Spectral gap of a quantum graph with 13 vertices and 21 wires

The wires are AB, AC, AL, BH, BM, CD, CE, DE, DF, DH, EH, EJ, FG, FH, FI, GI, GJ, HI, HK, IK, JK of length 1. The Hamiltonian is −d²/dx², with ψ continuous and outgoing slopes that add up to zero at each vertex, so λ₁ = 0. Bound the gap λ₂. How far does it fall when a wire is cut at its midpoint?

Bounds are rounded outwards (lower ones down, upper ones up). Percentages and ratios come from the printed bounds.

Cutting AL or BM disconnects the graph, so rearrangement compares it only with an interval of the same length 21 (Nicaise): λ₂ ≥ π²/441 ≥ 0.0223.

From above, take ψ linear on each wire, with A = 9, B = 7, C = 3, D = −1, E = −1, F = −3, G = −5, H = −1, I = −4, J = −4, K = −4, L = 11, M = 9.

wire | ℓ | ∫ψ′² | ∫ψ | ∫ψ²
AB | 1 | 4 | 8 | 193/3
AC | 1 | 36 | 6 | 39
AL | 1 | 4 | 10 | 301/3
BH | 1 | 64 | 3 | 43/3
BM | 1 | 4 | 8 | 193/3
CD | 1 | 16 | 1 | 7/3
CE | 1 | 16 | 1 | 7/3
DE | 1 | 0 | −1 | 1
DF | 1 | 4 | −2 | 13/3
DH | 1 | 0 | −1 | 1
EH | 1 | 0 | −1 | 1
EJ | 1 | 9 | −5/2 | 7
FG | 1 | 4 | −4 | 49/3
FH | 1 | 4 | −2 | 13/3
FI | 1 | 1 | −7/2 | 37/3
GI | 1 | 1 | −9/2 | 61/3
GJ | 1 | 1 | −9/2 | 61/3
HI | 1 | 9 | −5/2 | 7
HK | 1 | 9 | −5/2 | 7
IK | 1 | 0 | −4 | 16
JK | 1 | 0 | −4 | 16
all | 21 | 186 | −2 | 421

With its mean removed, λ₂ ≤ 186/(421 − (−2)²/21) = 3906/8837 ≤ 0.4421.

On all such functions, ∫ψ′² − 0.42∫ψ² has the diagonal (2.58, 2.58, 2.58, 3.44, 3.44, 3.44, 2.58, 5.16, 3.44, 2.58, 2.58, 0.86, 0.86) and the off-diagonals −1.07 for ℓ = 1. Of its pivots 2.58, 2.14, 2.04, 2.88, 1.96, 2.86, 2.18, 0.544, −8.37, 4.32, 4.02, 0.214, 0.085, one is negative, so these functions' gap exceeds 0.42. The rest of a general ψ vanishes at the vertices, adds its energy without a cross term, and costs at least π². By Cauchy–Schwarz, 1/λ₂ ≤ 1/0.42 + 1/π², so λ₂ ≥ 0.4028. Dividing the wires into equal elements, the same two arguments give:

length | nodes | lower | upper | width/upper | time
1 | 13 | 0.419 | 0.438 | 4.3% | 1 ms
1/2 | 34 | 0.4220 | 0.4266 | 1.1% | 2 ms
1/4 | 76 | 0.4226 | 0.4238 | 0.28% | 4 ms
1/8 | 160 | 0.42278 | 0.42307 | 0.069% | 20 ms

On a wire of length ℓ, a solution of energy k² is fixed by its end values, which allows an exact count. The number of levels below k² is Σ⌊kℓ/π⌋ plus the number of negative Gaussian pivots of the vertex matrix with diagonal Σ cot kℓ and off-diagonals −1/sin kℓ.

Here every kℓ is below π, so only the pivots count.

k | pivots, A to M | count
0.65025 | 3.94, 3.25, 3.11, 4.38, 2.92, 4.32, 3.31, 0.368, −35.7, 6.09, 5.86, 0.289, 7.6×10⁻⁵ | 1
0.65026 | 3.94, 3.25, 3.11, 4.38, 2.92, 4.32, 3.31, 0.367, −35.8, 6.09, 5.86, 0.289, −4.1×10⁻⁵ | 2

The count alone gives 0.422825 ≤ λ₂ ≤ 0.422839, and its lower bound is 19 times the first one.

A cut only removes a constraint, so it cannot raise λ₂. The same count is repeated for each wire that lies on a loop.

cut | trial ψ at its vertices | new λ₂ ≥ | new λ₂ ≤ | change of midpoint
BH | 7, −1 | 0.15697 | 0.15698 | −63%
AC | 9, 3 | 0.20689 | 0.20690 | −51%
CD | 3, −1 | 0.34624 | 0.34625 | −18%
CE | 3, −1 | 0.34210 | 0.34211 | −19%
EJ | −1, −4 | 0.35385 | 0.35386 | −16%
HI | −1, −4 | 0.38580 | 0.38581 | −8.8%
HK | −1, −4 | 0.38500 | 0.38501 | −8.9%
AB | 9, 7 | 0.28531 | 0.28532 | −33%
DF | −1, −3 | 0.38095 | 0.38096 | −9.9%
FG | −3, −5 | 0.41050 | 0.41051 | −2.9%
FH | −3, −1 | 0.40230 | 0.40231 | −4.9%
FI | −3, −4 | 0.41990 | 0.41991 | −0.69%
GI | −5, −4 | 0.42035 | 0.42036 | −0.59%
GJ | −5, −4 | 0.41659 | 0.41660 | −1.5%
DE | −1, −1 | 0.42274 | 0.42275 | −0.02%
DH | −1, −1 | 0.42133 | 0.42134 | −0.35%
EH | −1, −1 | 0.42191 | 0.42192 | −0.22%
IK | −4, −4 | 0.42238 | 0.42239 | −0.11%
JK | −4, −4 | 0.42279 | 0.42280 | −0.009%

Among these, the largest fall is 63%, for BH.